Completing the square for LiH₂⁴⁺ as a bent triatomic

Nuclei 1–3, of charges 1, 3, 1, are fixed in the xy plane with R₁₂ = 1.5, R₂₃ = 1.5 and an angle of 45° at 2, which the x axis bisects. An electron in ℝ³, at distances r₁, r₂, r₃ from them, has H = −½Δ − 1/r₁ − 3/r₂ − 1/r₃ in atomic units. We bound its ground energy E from below by an inequality that holds point by point.

Bounds are rounded outwards (lower ones down, upper ones up), and the proved floor on W also leaves a small margin. Gaps, and the percentages of them closed, come from the printed numbers.

For any real vector field F, ‖∇ψ + Fψ‖² ≥ 0 shows that E is at least the infimum of W = V + ½div F − ½|F|², V being H's potential. With unit vectors uᵢ pointing away from the nuclei, div uᵢ = 2/rᵢ. So F = u₁ + 3u₂ + u₃ cancels V exactly, but reaches |F| = 5 far away and proves only E ≥ −12.5.

The point group C₂v makes the sites within {1,3} equivalent. The distances are
site | to 1 | to 2 | to 3
1 | 0 | 1.5 | 1.15
2 | 1.5 | 0 | 1.5

Keep those cusps but let F = Σ fᵢuᵢ weaken with tᵢ = rᵢ/(rᵢ + 1.2). Then V + ½div F = Σ [(fᵢ − Zᵢ)/rᵢ + ½uᵢ·∇fᵢ], Zᵢ being the charges. Tuning the coefficients, and then searching among round ones nearby, gives
f₁ = 1 − 1.5t₁ − t₁² + t₁t₂ + 0.5t₁t₃,
f₂ = 3 − 3t₂ − 2.5t₂² + 3t₂(t₁+t₃),
and the others by symmetry. Far away every t is 1, so Σ fᵢ = 2×0 + 3.5 = 3.5 and W = −6.125. At some nearer points, in floating point, with W from the two rounded columns before it:
point | all tᵢ | all fᵢ | V + ½div F | ½F² | W
centroid | 0.38 0.43 0.38 | 0.52 2.21 0.52 | −3.392 | 1.216 | −4.608
midway 1–3 | 0.32 0.54 0.32 | 0.64 1.71 0.64 | −3.147 | 1.470 | −4.617
midway 1–2 | 0.38 0.38 0.48 | 0.52 2.47 0.33 | −3.081 | 1.790 | −4.871
1.2 beyond 1, seen from the centroid | 0.50 0.69 0.65 | 0.50 2.13 0.21 | −1.095 | 3.928 | −5.023
1.2 beyond 2, seen from the centroid | 0.69 0.50 0.69 | 0.07 2.94 0.07 | −0.772 | 4.762 | −5.534
At a nucleus W stays finite, but can depend on the direction of approach: −4.70 ± 0.78 at 1 and −5.75 ± 0.36 at 2. The lowest value that a search finds is −6.239, at the distances 1.5, 0.33, 1.5 from the nuclei. Points prove nothing between them, so interval arithmetic covers space, up to symmetry, with about 9000 boxes, and proves W ≥ −6.25 in all of them and beyond. Hence E ≥ −6.25.

W is concave in the coefficients, so tuning them is a convex problem. The proved floors below come from unrounded coefficients, tuned with a penalty on their size and a margin far away to spare boxes; the last column is the optimum without those, on sample points and uncertified. If ten million boxes give no proof, the penalty is raised, and the table counts only the last try. Gaps are measured from the top of −5.864 ≤ E ≤ −5.844, which 17 Sturmian shells give in 2.5 s.
terms in fᵢ | coefficients | E ≥ | gap/(−E) | boxes | time | optimum
tᵢ | 2 | −8.56 | 46% | 2000 | 0.3 s | −8.53
up to tᵢ² | 4 | −7.04 | 20% | 6000 | 0.4 s | −6.92
up to tᵢ⁴ | 8 | −6.17 | 5.6% | 30000 | 0.8 s | −6.16
up to tᵢ², tᵢtⱼ | 7 | −6.19 | 5.9% | 10000 | 1.2 s | −6.17
up to tᵢ³, tᵢtⱼ | 9 | −6.03 | 3.2% | 20000 | 1.0 s | −6.01
up to tᵢ⁴, tᵢtⱼ, tᵢ²tⱼ, tᵢtⱼ² | 17 | −5.8653 | 0.36% | 2000000 | 6.6 s | −5.8650

From the optimum −6.92, two more powers of tᵢ close 71% of the gap, and the products tᵢtⱼ instead close 70%. In the second row, 50% of the optimum's Lagrange multipliers sit within 0.06 of {1,3}, where W swings over −4.85 ± 2.07 with the direction. With the products that swing is ± 0.49. Leaving out one product and its symmetric partners lowers the optimum −6.17 to −6.58 for t₁t₂ (1.5 apart), but widens the fourth row's optimal gap by under a fifth for t₁t₃ (1.15 apart).